The mixture A₅B₅C in a three-dimensional trap, with Gaussian forces

Five bosons A of mass 1, five bosons B of mass 4 and one particle C of mass 4 move in ℝ³, each with p²/2m + ½mx² (ħ = ω = 1). A pair at distance r has V = 0.5 exp(−r²/4) for AA, V = −2 exp(−r²/4) for AB, V = −exp(−r²/4) for AC, V = −exp(−r²/4) for BB and V = −0.5 exp(−r²/4) for BC. E is the ground-state energy.

Bounds, including those on the pairs' levels, are rounded outwards (lower ones down, upper ones up). The gap and percentages come from the printed numbers.

The total mass is 5 + 20 + 4 = 29. Post's identity makes H − 3/2 a sum of pair terms ½wp² + ½kr² + V, with k = mm′/29 and w = (m + m′)²/(29mm′). Bazley's projection certifies their levels.
pair | number | k | w | √(wk) | first order | level ≥
AA | 10 | 1/29 | 4/29 | 0.068966 | 0.1034 + 0.2722 | 0.2709
AB | 25 | 4/29 | 25/116 | 0.1724 | 0.2586 − 1.3301 | −1.3017
AC | 5 | 4/29 | 25/116 | 0.1724 | 0.2586 − 0.6650 | −0.4827
BB | 10 | 16/29 | 4/29 | 0.27586 | 0.4138 − 0.8381 | −0.4434
BC | 5 | 16/29 | 4/29 | 0.27586 | 0.4138 − 0.4190 | −0.0106
So E ≥ 1.5 + 10 × 0.2709 − 25 × 1.3017 − 5 × 0.4827 − 10 × 0.4434 − 5 × 0.0106 = −35.2340.

The internal kinetic energy of A₅ and B₅ can be reshared, since any normalized mix of pᵢ − P/N, pⱼ − P′/N′ and two species' relative momentum is conjugate to r, with P and P′ their total momenta. A share s from N bosons of total mass M gives like pairs w = 4s/M, and n unlike pairs √w = Σ√(s(N − 1)²/Mn) + √((M + M′)²/29MM′n). A gives 0.015 (was 5/29) to AA, 0.883 (was 20/29) to AB and 0.102 (was 4/29) to AC; B gives 0.43 (was 5/29) to AB, 0.493 (was 20/29) to BB and 0.077 (was 4/29) to BC (0.54 s to optimize).
pair | w, rounded down | √(wk) | first order | level ≥
AA | 0.015 × 4/5 ≥ 0.012000 | 0.02034 | 0.0305 + 0.4068 | 0.2255
AB | [√(0.883 × 16/125) + √(0.43 × 4/125) + √(1/116)]² ≥ 0.29848 | 0.2029 | 0.3044 − 1.2503 | −1.1875
AC | [√(0.102 × 16/25) + √(81/2900)]² ≥ 0.17861 | 0.15696 | 0.2354 − 0.6869 | −0.5259
BB | 0.493 × 1/5 ≥ 0.098600 | 0.23324 | 0.3499 − 0.8601 | −0.5276
BC | [√(0.077 × 4/25) + √(36/725)]² ≥ 0.11144 | 0.24796 | 0.3719 − 0.4262 | −0.0593
Now E ≥ 1.5 + 10 × 0.2255 − 25 × 1.1875 − 5 × 0.5259 − 10 × 0.5276 − 5 × 0.0593 = −34.1345.

From above take exp(−½Σar²), with a = 0.013 for AA, 0.34 for AB, 0.25 for AC, 0.77 for BB and 0.67 for BC. A pair has ⟨r²⟩ = (3/2)R and ⟨exp(−r²/4)⟩ = (1 + R/4)^(−3/2), where R is its resistance in a network of conductances a. Modes within A have stiffness 5 × 0.013 + 5 × 0.34 + 1 × 0.25 = 2.015 and within B have stiffness 5 × 0.34 + 5 × 0.77 + 1 × 0.67 = 6.22. Energies are rounded up.
pair | R | (3/4)a(1/m + 1/m′) | (3/4)kR | ⟨V⟩ | all such pairs
AA | 2/2.015 ≈ 0.9926 | 0.0195 | 0.0257 | 0.3586 | 4.0380
AB | (4/5)/2.015 + (4/5)/6.22 + 1/9.410 ≈ 0.6319 | 0.3188 | 0.0654 | −1.6050 | −30.5200
AC | (4/5)/2.015 + 1/3.653 ≈ 0.6708 | 0.2344 | 0.0694 | −0.7925 | −2.4435
BB | 2/6.22 ≈ 0.32154 | 0.2888 | 0.1331 | −0.8904 | −4.6850
BC | (4/5)/6.22 + 1/4.43974 ≈ 0.353856 | 0.2513 | 0.1465 | −0.4403 | −0.2125
With the centre of mass, E ≤ −32.3230.

So −34.1345 ≤ E ≤ −32.3230. The gap 1.8115 is 3.1% of the trial state's Σ|⟨V⟩| = 58.8, and resharing closed 38% of Post's. Gaussians of the unrounded widths overshoot the reshared levels by totals of 1.6787 for AA, 0.0540 for AB, 0.0125 for AC, 0.0029 for BB and 0.0085 for BC, leaving 0.0549 for the trial state's extra kinetic energy and rounding. Attraction wins, as E is below the free 16.5. Without the trap this state has internal energy −38.125 or less, so some of the atoms bind by themselves.

Changing only AB gives:
V for AB | A's share to AB | Post | reshared | upper
2 exp(−r²/4) | 0.375 | 22.023 | 22.751 | 29.810
−exp(−r²/4) | 0.811 | −14.759 | −14.273 | −12.762
−4 exp(−r²/4) | 0.935 | −78.429 | −75.904 | −73.759